An electron in a ring with a magnetic field and a Robin wall: local-energy bounds

In effective atomic units, H = ½(−i∇ + A)² acts in the 2D continuum region 3 < r < 6, with ∂ψ/∂r = ψ at r = 3 and ψ = 0 at r = 6. The vector potential A_φ = 0.05r describes a uniform field B = 0.1. States go as e^(imφ). Bound E, the lowest level with m = −1, from both sides. Levels are counted within that sector.

Bounds, including intermediate ones, are rounded outwards (lower ones down, upper ones up). Gaps and shortfalls come from the printed numbers.

Here ½(m/r + A_φ)² = 0.5/r² − 0.05 + 0.00125r². Since −0.05 + 0.00125r² ≥ −0.0388, and the lowest level without it is at least 0.3749, E ≥ 0.3361.

Put r = 3 + 3x and write the radial function as f(x). On 0 < x < 1,
  Hf = [−(400 + 800x + 400x²)f″ − (400 + 400x)f′ + (121 − 396x + 126x² + 324x³ + 81x⁴)f]/(7200 + 14400x + 7200x²).
The boundary conditions are f′(0) = 3f(0) and f(1) = 0. If f > 0 inside, E lies between the extremes of the local energy e = Hf/f (Barta). For e to stay finite, f needs f″(1) = −½f′(1).

Degree 3 allows:
  f = (1 − x)(3 + 12x − 7x²) = 3 + 9x − 19x² + 7x³,
  f′ = 9 − 38x + 21x²,
  f″ = −38 + 42x,
  (7200 + 14400x + 7200x²)·Hf = 11963 + 25101x − 17085x² − 14723x³ − 2007x⁴ − 4545x⁵ + 729x⁶ + 567x⁷,
  e = (11963 + 37064x + 19979x² + 5256x³ + 3249x⁴ − 1296x⁵ − 567x⁶)/(21600 + 129600x + 144000x² − 14400x³ − 50400x⁴).
Expand both polynomials in x^j(1 − x)^(6 − j):
j | numerator | denominator | ratio
0 | 11963 | 21600 | 0.554
1 | 108842 | 259200 | 0.420
2 | 384744 | 1116000 | 0.345
3 | 695072 | 2289600 | 0.304
4 | 688976 | 2390400 | 0.288
5 | 357984 | 1209600 | 0.296
6 | 75648 | 230400 | 0.328
The denominators are positive, so f has no other zero and e is a weighted mean of the ratios. Rows 4 and 0 prove 0.288 ≤ E ≤ 0.554.

Degree 7 does better:
  f = (1 − x)(239 + 956x − 114x² − 414x³ − 68x⁴ + 170x⁵ − 41x⁶) = 239 + 717x − 1070x² − 300x³ + 346x⁴ + 238x⁵ − 211x⁶ + 41x⁷,
  f′ = 717 − 2140x − 900x² + 1384x³ + 1190x⁴ − 1266x⁵ + 287x⁶,
  f″ = −2140 − 1800x + 4152x² + 4760x³ − 6330x⁴ + 1722x⁵,
  (7200 + 14400x + 7200x²)·Hf = 598119 + 2993313x + 1467912x² − 4144002x³ − 3688887x⁴ + 2066979x⁵ + 1285947x⁶ − 597291x⁷ + 62316x⁸ − 43920x⁹ − 3807x¹⁰ + 3321x¹¹,
  e = (199373 + 1197144x + 1686448x² + 305114x³ − 924515x⁴ − 235522x⁵ + 193127x⁶ − 5970x⁷ + 14802x⁸ + 162x⁹ − 1107x¹⁰)/(573600 + 3441600x + 4888800x² + 753600x³ − 2424000x⁴ − 912000x⁵ + 554400x⁶ + 211200x⁷ − 98400x⁸).
Expand both polynomials in x^j(1 − x)^(10 − j):
j | numerator | denominator | ratio
0 | 199373 | 573600 | 0.347582
1 | 3190874 | 9177600 | 0.347681
2 | 21432529 | 61675200 | 0.347506
3 | 80818642 | 232593600 | 0.347467
4 | 190860253 | 549288000 | 0.347468
5 | 296148010 | 852331200 | 0.347456
6 | 306586616 | 882324000 | 0.347476
7 | 209525952 | 602904000 | 0.347528
8 | 90629616 | 260803200 | 0.347502
9 | 22455072 | 64646400 | 0.347352
10 | 2429056 | 6988800 | 0.347564
Rows 9 and 1 prove 0.347352 ≤ E ≤ 0.347681. Subdivision sharpens that to 0.347462 ≤ E ≤ 0.347608, with e least near x = 0.85.

The next level in the sector is Δ ≈ 1.21 higher. Polynomials fitted to flatten e about a numerical solution's energy, checked exactly, give:
degree | lower | upper | gap/Δ | seconds
5 | 0.341 | 0.353 | 0.0099 | 0.01
7 | 0.347473 | 0.347526 | 4.4e-5 | 0.01
9 | 0.3474957 | 0.3475032 | 6.2e-6 | 0.02
11 | 0.34749929 | 0.34749962 | 2.7e-7 | 0.02

At E ≈ 0.3475 the eigenfunction's series begins 1 + 3x − 4.48x² − 1.25x³ + 1.40x⁴ + 1.14x⁵, and f/239 begins 1 + 3x − 4.48x² − 1.26x³ + 1.45x⁴ + 0.996x⁵. The printed f of degree 7 has ⟨r⟩ ≈ 4.194, against 4.194 for the eigenfunction (both uncertified). Its bounds are 1.2e-4 Δ apart, while its mean energy agrees with E to 1e-8 Δ. The comparison bound falls short of the best upper bound by 0.0094 Δ (potential's minimum).

The sector's lowest level of H + gr² is concave in g, with slope ⟨r²⟩. Local-energy bounds put it above 0.365457 at g = 0.001, above 0.329495 at g = −0.001 and below 0.347500 at g = 0. The two chords give 17.957 ≤ ⟨r²⟩ ≤ 18.005.